Casimir bounds for Ni₁₀Fe₄ as a 14-site fragment of the honeycomb lattice

Sites 1…5, 10…14 are Ni²⁺ (s = 1); sites 6, 7, 8, 9 are Fe³⁺ (s = 5/2). H = Σ J Sᵢ·Sⱼ over 15 bonds (model values, cm⁻¹):
J = 30 on 1–6, 2–7, 3–8, 4–9, 5–6, 6–11, 7–12, 8–13, 9–10, 9–14
J = 12 on 1–2, 3–4, 5–10, 11–12, 13–14
Bound E₀, the lowest of its 7.7×10⁷ energies, by splitting H into solvable pieces.

Bounds are rounded outwards (lower ones down, upper ones up). Gaps, the slack and its shares come from the printed numbers.

If H is a sum of pieces, E₀ is at least the sum of their lowest eigenvalues. S(A) sums the spins on the sites A, so S(A)² = Σ s(s+1) + 2Σ Sᵢ·Sⱼ. Two such spins of sizes a and b, coupled to c (written a ⊗ b → c), have S(A)·S(B) = [c(c+1) − a(a+1) − b(b+1)]/2. Images are under the 8 symmetries generated by (3 13)(4 14) and (1 4)(2 3)(5 10)(6 9)(7 8)(11 14)(12 13).

Minimizing each bond, E₀ ≥ −5×12×1×(1 + 1) − 10×30×1×(5/2 + 1) = −1170. That would need S₁·S(2,6) = −2 − 3.5 = −5.5, below its minimum −4.5.

A star is a site with some of its neighbours. A linear program shares the couplings among stars:
  24 S₆·S(1,5,11) ≥ −24×(5/2)×(3 + 1) = −240; likewise S₉·S(4,10,14)
  6 S₁·S(2,6) ≥ −6×1×(7/2 + 1) = −27; likewise S₄·S(3,9), S₁₁·S(6,12) and S₁₄·S(9,13)
  6 S₂·S(1,7) ≥ −6×1×(7/2 + 1) = −27; likewise S₃·S(4,8), S₁₂·S(7,11) and S₁₃·S(8,14)
  6 S₅·S(6,10) ≥ −6×1×(7/2 + 1) = −27; likewise S₁₀·S(5,9)
  24 S₇·S(2,12) ≥ −24×2×(5/2 + 1) = −168; likewise S₈·S(3,13)
Pairs in several pieces get their full J: 2×6 = 12 on 1–2, 5–10; 24 + 6 = 30 on 1–6, 2–7, 5–6 (and pairs equivalent by symmetry). So E₀ ≥ −2×240 − 4×27 − 4×27 − 2×27 − 2×168 = −1086.

Any state's mean energy bounds E₀ from above. A collinear state with 2, 4, 6, 8, 10, 12, 14 down satisfies every bond and gives −10×75 − 5×12 = −810. In a coupled state Sᵢ acts as gᵢS(A) (projection theorem), with g = 1 at first. Joining A to B adds the energy K times the product S(A)·S(B), where K = Σ J gᵢgⱼ over the bonds between them:
  Align S(1,5,11) to 3: g = 1/3.
  Align S(2,12) to 2: g = 1/2.
  Align S(3,13) to 2: g = 1/2.
  Align S(4,10,14) to 3: g = 1/3.
  S(4,10,14) with S₉, 3 ⊗ 5/2 → 1/2: product (0.75 − 12 − 8.75)/2 = −10, K = 3×30×(1/3) = 30, energy −300; g scales by (12 − 10)/0.75 = 8/3 and −5/3.
  S(1,5,11) with S₆, 3 ⊗ 5/2 → 1/2: product (0.75 − 12 − 8.75)/2 = −10, K = 3×30×(1/3) = 30, energy −300; g scales by (12 − 10)/0.75 = 8/3 and −5/3.
  S(2,12) with S₇, 2 ⊗ 5/2 → 1/2: product (0.75 − 6 − 8.75)/2 = −7, K = 2×30×(1/2) = 30, energy −210; g scales by (6 − 7)/0.75 = −4/3 and 7/3.
  S(3,13) with S₈, 2 ⊗ 5/2 → 1/2: product (0.75 − 6 − 8.75)/2 = −7, K = 2×30×(1/2) = 30, energy −210; g scales by (6 − 7)/0.75 = −4/3 and 7/3.
  S(1,5,6,11) with S(2,7,12), 1/2 ⊗ 1/2 → 1: product (2 − 0.75 − 0.75)/2 = 0.25, K = 2×12×(−2/3)×(8/9) = −128/9, energy −32/9; g scales by 1/2 and 1/2.
  S(1,2,5,6,7,11,12) with S(4,9,10,14), 1 ⊗ 1/2 → 1/2: product (0.75 − 2 − 0.75)/2 = −1, K = 12×(4/9)×(8/9) = 128/27, energy −128/27; g scales by (2 − 1)/0.75 = 4/3 and −1/3.
  S(1,2,4,5,6,7,9,10,11,12,14) with S(3,8,13), 1/2 ⊗ 1/2 → 0: product (0 − 0.75 − 0.75)/2 = −0.75, K = 2×12×(−2/3)×(−8/27) = 128/27, energy −32/9.
So E₀ ≤ −2×300 − 2×210 − 2×32/9 − 128/27 = −27860/27, with S = 0.

method | certified E₀ | relative gap to −1047.9
15 bonds | ≥ −1170.0 | 12%
+ 20 stars | ≥ −1086.0 | 3.6%
+ mixtures of S(A)², S(B)², S(A)·S(B) on pairs, ≤ 6 connected sites, stars or bicliques (<0.1 s) | ≥ −1086.0 | 3.6%
SDP, ⟨O†O⟩ ≥ 0 for O linear in the spins (28 moments, <0.1 s) | ≥ −1375.0 | 31%
SDP, O quadratic (888 moments, 0.8 s) | ≥ −1050.8 | 0.28%
collinear | ≤ −810.0 | 23%
coupled | ≤ −1031.8 | 1.5%
matrix-product state (39 multiplets kept, S = 0, 0.9 s) | ≤ −1047.9 | 0

Uncertified ⟨Sᵢ·Sⱼ⟩, averaged over images, in the matrix-product state (coupled state in brackets): −0.66 (−0.15) on 1–2, −3.31 (−3.33) on 1–6, −3.45 (−3.50) on 2–7, −3.27 (−3.33) on 5–6, −0.77 (−0.40) on 5–10. The last split's slack, −1047.9 + 1086 = 38.1, divides among its pieces by how far their means in that state (from unrounded correlations) exceed their minima:
piece | mean | minimum | share with images
6 S₁·S(2,6) | −23.84 | −27 | 33%
6 S₂·S(1,7) | −24.64 | −27 | 25%
6 S₅·S(6,10) | −24.2 | −27 | 15%
24 S₆·S(1,5,11) | −237.4 | −240 | 14%
24 S₇·S(2,12) | −165.4 | −168 | 14%
Rounding makes the shares total 101%.